Casimir bounds for a Heisenberg magnet on an infinite chain of corner-sharing tetrahedra

Site i has spin sᵢ and spin vector Sᵢ (ħ = 1). H is the sum of h over all shifts of the site numbers by multiples of 3. Enclose the ground-state energy per cell, e₀, for
  (a) h = 2S₁·S₂ + 2S₁·S₃ + 2S₁·S₄ + 2S₂·S₃ + 3S₂·S₄ + 3S₃·S₄, with all spins 3/2
  (b) h = S₁·S₂ + S₁·S₃ + S₁·S₄ + S₂·S₃ + S₂·S₄ + S₃·S₄, with all spins 5/2
  (c) h = S₁·S₂ + 3S₁·S₃ + S₁·S₄ + S₂·S₃ + 2S₂·S₄ + S₃·S₄, with all spins 1

(a) Giving each term its own lowest eigenvalue, e₀ ≥ −105/2. Larger blocks can do better, and the addition of angular momenta solves some of them. Translates of a term count as the same term.

If the spins of two groups of sites add up to p ≥ q, the scalar product of their spin vectors is at least −q(p + 1). Allowing stars (a site with some of its neighbours), write h as the sum of the left sides in
  S₄·(S₂ + S₃ + S₅ + S₆) ≥ −(3/2)·7 = −21/2
  S₄·(S₁ + S₂ + S₃ + S₅ + S₆ + S₇) ≥ −(3/2)·10 = −15
  S₂·(S₃ + S₄) ≥ −(3/2)·4 = −6
  S₃·(S₂ + S₄) ≥ −6
The shared terms add up: 1 + 1 + 1 = 3 for S₂·S₄, S₃·S₄; 1 + 1 = 2 for S₁·S₂, S₁·S₃, S₂·S₃; 1·2 = 2 for S₁·S₄. So e₀ ≥ −75/2 = −37.5.

Over all pairs of a group with total spin S, Σ Sᵢ·Sⱼ = [S(S+1) − Σ sᵢ(sᵢ+1)]/2. Allowing fully connected groups, write h as the sum of the left sides in
  S₄·(S₂ + S₃) ≥ −6
  2[S₁·S₂ + S₁·S₃ + S₁·S₄ + S₂·S₃ + S₂·S₄ + S₃·S₄] ≥ 2(0 − 4·(15/4))/2 = −15
Here 1 + 2 = 3 for S₂·S₄, S₃·S₄. So e₀ ≥ −21. Allowing bipartite blocks (two groups with every bond between them) gains nothing.

For an upper bound, take the state, repeated every three sites, with
  S₂ + S₃ (spin 3) and S₄ coupled to spin 3/2 up, with scalar product −6 and ⟨S₂ᶻ⟩ = ⟨S₃ᶻ⟩ = 6/5, ⟨S₄ᶻ⟩ = −9/10
In a group of sites at its largest spin p, Sᵢ acts as sᵢ/p times the group's spin, and an inner bond gives sᵢsⱼ. The moments follow from a rule: if spins p and q are coupled to total spin S with Sᶻ = S, the first has the mean z component [S(S+1) + p(p+1) − q(q+1)]/(2S + 2). A bond between separate factors of the state gives ⟨Sᵢᶻ⟩⟨Sⱼᶻ⟩. This gives ⟨h⟩ = 2·(−9/10)·(6/5) + 2·(−9/10)·(6/5) + 2·(−9/10)·(−9/10) + 2·(9/4) + 3·(−3) + 3·(−3) = −81/5 = −16.2.

Hence −21 ≤ e₀ ≤ −16.2, a gap of 30% of the trial energy's depth below the spectrum's mean (at 0).

(b) Term by term, e₀ ≥ −105/2.

Allowing stars, write h as the sum of the left sides in
  (1/2)S₄·(S₁ + S₂ + S₃ + S₅ + S₆ + S₇) ≥ −(1/2)·(5/2)·16 = −20
  (1/2)S₂·(S₁ + S₃ + S₄) ≥ −(1/2)·(5/2)·(17/2) = −85/8
  (1/2)S₃·(S₁ + S₂ + S₄) ≥ −85/8
Here (1/2)·2 = 1 for S₁·S₄; 1/2 + 1/2 = 1 for S₂·S₄, S₃·S₄, S₁·S₂, S₁·S₃, S₂·S₃. So e₀ ≥ −165/4 = −41.25.

Allowing fully connected groups, write h as the sum of the left sides in
  S₁·S₂ + S₁·S₃ + S₁·S₄ + S₂·S₃ + S₂·S₄ + S₃·S₄ ≥ (0 − 4·(35/4))/2 = −35/2
So e₀ ≥ −35/2 = −17.5. Allowing bipartite blocks gains nothing.

For an upper bound, take the state, repeated every six sites, with
  the singlets S₂·S₃ = S₅·S₆ = −35/4
  S₁ᶻ = 5/2, S₄ᶻ = −5/2
Two cells give e₀ ≤ [(5/2)·(−5/2) − 35/4 + (−5/2)·(5/2) − 35/4]/2 = −15.

Hence −17.5 ≤ e₀ ≤ −15, a gap of 17% of the trial energy's depth below the spectrum's mean (at 0).

(c) Term by term, e₀ ≥ −18.

Allowing stars, write h as the sum of the left sides in
  S₄·(S₂ + S₆) ≥ −1·3 = −3
  (1/2)S₄·(S₂ + S₃ + S₅ + S₆) ≥ −(1/2)·1·5 = −5/2
  (1/2)S₄·(S₁ + S₂ + S₃ + S₅ + S₆ + S₇) ≥ −(1/2)·1·7 = −7/2
  S₃·(S₁ + S₂) ≥ −3
Here 1 + 1/2 + 1/2 = 2 for S₂·S₄; 1 + 1/2 + 1/2 + 1 = 3 for S₁·S₃; 1/2 + 1/2 = 1 for S₃·S₄, S₁·S₂; (1/2)·2 = 1 for S₁·S₄. So e₀ ≥ −12.

Allowing fully connected groups, write h as the sum of the left sides in
  S₁·S₃ ≥ −1·2 = −2
  S₄·(S₂ + S₆) ≥ −3
  S₁·S₂ + S₁·S₃ + S₁·S₄ + S₂·S₃ + S₂·S₄ + S₃·S₄ ≥ (0 − 4·2)/2 = −4
Here 1 + 1 + 1 = 3 for S₁·S₃; 1 + 1 = 2 for S₂·S₄. So e₀ ≥ −9. Allowing bipartite blocks gains nothing.

For an upper bound, take the state, repeated every six sites, with
  S₄ and S₂ + S₆ (spin 2) coupled to spin 1 down, with scalar product −3 and ⟨S₂ᶻ⟩ = ⟨S₆ᶻ⟩ = −3/4, ⟨S₄ᶻ⟩ = 1/2
  S₇ and S₅ + S₉ (spin 2) coupled to spin 1 up, with scalar product −3 and ⟨S₅ᶻ⟩ = ⟨S₉ᶻ⟩ = 3/4, ⟨S₇ᶻ⟩ = −1/2
Two cells give e₀ ≤ [(−1/2)·(−3/4) + 3·(−3/2) + (−1/2)·(1/2) + (−3/4)·(3/4) + 2·(−3/2) + (3/4)·(1/2) + (1/2)·(3/4) + 3·(−3/2) + (1/2)·(−1/2) + (3/4)·(−3/4) + 2·(−3/2) + (−3/4)·(−1/2)]/2 = −121/16 = −7.5625.

Hence −9 ≤ e₀ ≤ −7.5625, a gap of 19% of the trial energy's depth below the spectrum's mean (at 0). A ring of 9 sites gives −7.734 (uncertified).